Heat-bath dynamics of sequences of 4 letters with forbidden neighbours

Each site of an infinite chain holds one of a, b, c, d. There may be no string ad, bd, cc, da, db or dd. A configuration's weight has a factor 2 for each a, 2 for each b and 2 for each d. At rate 1 each site is redrawn given all the others. Bound the generator's gap Δ in equilibrium.

All bounds are rounded outwards (lower ones down, upper ones up). The percentage width comes from the printed bounds, as does the percentage after “at least”, which is rounded down.

Minus the generator is H = Σhᵢ, with projectors hᵢ = 1 − (conditional average over site i). In each context, with a dot for that site, the odds of a:b:c:d are
2:2:1:0 in a·a a·b b·a b·b
1:1:0:0 in a·c b·c c·a c·b
1:1:0:1 in c·c
Elsewhere its value is forced.
The moves connect all fillings of 4 or more sites, so only constants are invariant.

H² is H plus anticommutators, and only nearby ones can be negative. They obey {hᵢ,hⱼ} ≥ −c(hᵢ + hⱼ), with c the largest canonical correlation below 1 between the two sites, given the rest. The leading cases, one for each nonzero value:
context | joint weights | c²
a··a | [[2,2,1,0], [2,2,1,0], [1,1,0,0], [0,0,0,0]] | 1/25
a··c | [[2,2,0,0], [2,2,0,0], [1,1,0,1], [0,0,0,0]] | 4/15
So c ≤ 0.517: H² ≥ (1 − 2c)H has coefficient −0.034 and fails.

The transfer matrix on a, b, c, d is [[2,2,1,0], [2,2,1,0], [2,2,0,2], [0,0,1,0]]. From x(x³ − 4x² − 6x + 8) = 0 its top eigenvalue is 4.892, with left vector (1, 1, 0.4461, 0.1824) and right (1, 1, 0.8922, 0.1824). Unrounded, these give P(aa) = 0.168, P(ab) = 0.168, P(ac) = 0.075, P(ba) = 0.168, P(bb) = 0.168, P(bc) = 0.075, P(ca) = 0.075, P(cb) = 0.075, P(cd) = 0.014, P(dc) = 0.014.

Upper bounds. A test function Σₓe^(ikx)uₓ gives Δ ≤ f/S, its Dirichlet form over its variance, per site. Below, [w] is 1 where the string w occurs and 0 elsewhere. For u = [c] − [d] at k = π, f sums probability × rate × |change|² over one direction of each move that contributes: (d→a) 0.0137 × 1/3 × 1; (d→b) 0.0137 × 1/3 × 1; a(c→a)a 0.0344 × 2/5 × 1; a(c→a)b 0.0344 × 2/5 × 1; a(c→b)a 0.0344 × 2/5 × 1; a(c→b)b 0.0344 × 2/5 × 1; b(c→a)a 0.0344 × 2/5 × 1; b(c→a)b 0.0344 × 2/5 × 1; b(c→b)a 0.0344 × 2/5 × 1; b(c→b)b 0.0344 × 2/5 × 1. S is the Fourier sum of the covariances at all distances, and both come from unrounded values. The best few distinct bounds from each length of string, with k the best multiple of π/2 or π/3 for each u:
u | mean | covariance at distance 0, 1, … | k | S | f | Δ ≤
[c] | 0.164 | 0.137, −0.0268, 0.0142 | π | 0.2334 | 0.1100 | 0.472
[d] | 0.0137 | 0.0135, −0.000187, 0.000956 | π | 0.01645 | 0.009120 | 0.555
[a] − [c] | 0.248 | 0.514, −0.0432, 0.0289 | π | 0.685 | 0.455 | 0.665
[c] − [d] | 0.150 | 0.155, −0.0499, 0.0197 | π | 0.316 | 0.119 | 0.377
[ac] | 0.0750 | 0.0694, −0.00563, 0.000642 | π | 0.0834 | 0.0948 | 1.14
[cd] | 0.0137 | 0.0135, −0.000187, 0.000956 | π | 0.01645 | 0.009120 | 0.555
Optimizing u on 2, 3, 4, 5 sites (6, 18, 50, 142 parameters, 0.1 s) gives Δ ≤ 0.331, 0.3164, 0.3162, 0.3162 at k = π.

Lower bounds. Let εₘ be the least nonzero level of m consecutive terms with the worst fixed boundary. Terms more than 1 apart commute, so their products are ≥ 0, and ‖h‖ ≤ 1. Squaring the block and adding its translates, as Knabe did, then gives Δ ≥ (mεₘ − 1)/(m − 1). Gosset and Mozgunov's weights j(m + 1 − j) on the terms give (35/32)(ε₅ − 1/7) at m = 5. A semidefinite program also finds a γ for which H² − γH splits into positive m-term pieces and positive distant products, so Δ ≥ γ.
m | largest matrix | εₘ ≥ | that boundary | Knabe | Gosset–Mozgunov | unknowns in the program | γ | seconds
2 | 8 | 0.4836 | a…c | none | none | 19 | fails (≈ −0.033) | 0.02
3 | 23 | 0.3475 | c…c | 0.0212 | 0.0659 | 212 | 0.269 | 0.1
4 | 64 | 0.3475 | c…d | 0.13 | 0.175 | 1859 | 0.3078 | 2
5 | 181 | 0.3302 | c…c | 0.162 | 0.204 | – | not run | 0.1

So 0.3078 ≤ Δ ≤ 0.3162, a width of 2.7% of the upper bound. The level ε₅ exceeds Δ by at least 4.4%.